A Delsarte–Yudin test of 4 mutually unbiased bases in dimension 4 as a ground state of −ln r on ℂP³

N = 16 pure states of a system with 4 levels act as classical particles. Unit vectors x and y have the distance r = √(1 − |⟨x,y⟩|²). The energy E sums −ln r over all 120 pairs, and E₀ is its minimum. The candidate is 4 of the 5 mutually unbiased bases that are known to exist here.

Bounds are rounded outwards (lower ones down, upper ones up). Unlike other decimals, differences from a bound (also as percentages) use its printed value.

A vector is orthogonal to the 3 others of its basis, and has squared overlap 1/4 with the 12 in other bases.

With t = |⟨x,y⟩|², a pair has f(t) = −½ ln(1 − t). The zonal polynomials of ℂP³ are P₁ = (4t − 1)/3, P₂ = (15t² − 10t + 1)/6, P₃ = (56t³ − 63t² + 18t − 1)/10, … Decimals are calculated from unrounded values, and then rounded.
t | partners n | f | P₁ | P₂ | P₃
0 | 3 | 0 | −1/3 | 1/6 | −1/10
1/4 | 12 | 0.143841 | 0 | −3/32 | 7/160
So E/N = ½ Σ n f = 0.863046. The candidate's structure factors S_k = 1 + Σ n P_k are S₁ = 0, S₂ = 3/8, S₃ = 49/40, so it's a 1-design. Any configuration's S_k are sums of squares, and for h = Σ c_k P_k,
2E/N = 16c₀ − h(1) + Σ n (f − h) + Σ_(k≥1) c_k S_k.
A bound needs h ≤ f and c₁, c₂, … ≥ 0.

Interpolating f at its own 0, 1/4, 1/4 gives Newton coefficients 0, 0.575364, 0.36521, and h = 0.157536 + 0.545651 P₁ + 0.146084 P₂. It proves E₀/N ≥ 0.8356, and misses the candidate by (c₂S₂)/2 ≈ 0.0274.

With S₁ = 0 the 15 partners have the mean t = 1/5, so Jensen's inequality suggests a tangent there. At t = 1/5, f = 0.111572 and f′ = 0.625, so the tangent is h = 0.142822 + 0.46875 P₁. The slack f − h = (t − 1/5)² f⁽²⁾(ξ)/2 is nonnegative, like every derivative of f. Hence E₀/N ≥ (16c₀ − h(1))/2 ≈ (16 × 0.142822 − 0.611572)/2, and
0.8367 ≤ E₀/N ≤ 0.8631.

These bounds differ by 0.0264, which is 6.8% of the 0.387 saved over random positions. Of the slack, 76.7% comes from t = 0 and 23.3% from t = 1/4. The candidate is not a ground state: numerical descent reaches a verified E/N ≤ 0.8368, which is below the candidate's E/N by 0.0262, or 99% of the gap. So 0.8367 ≤ E₀/N ≤ 0.8368.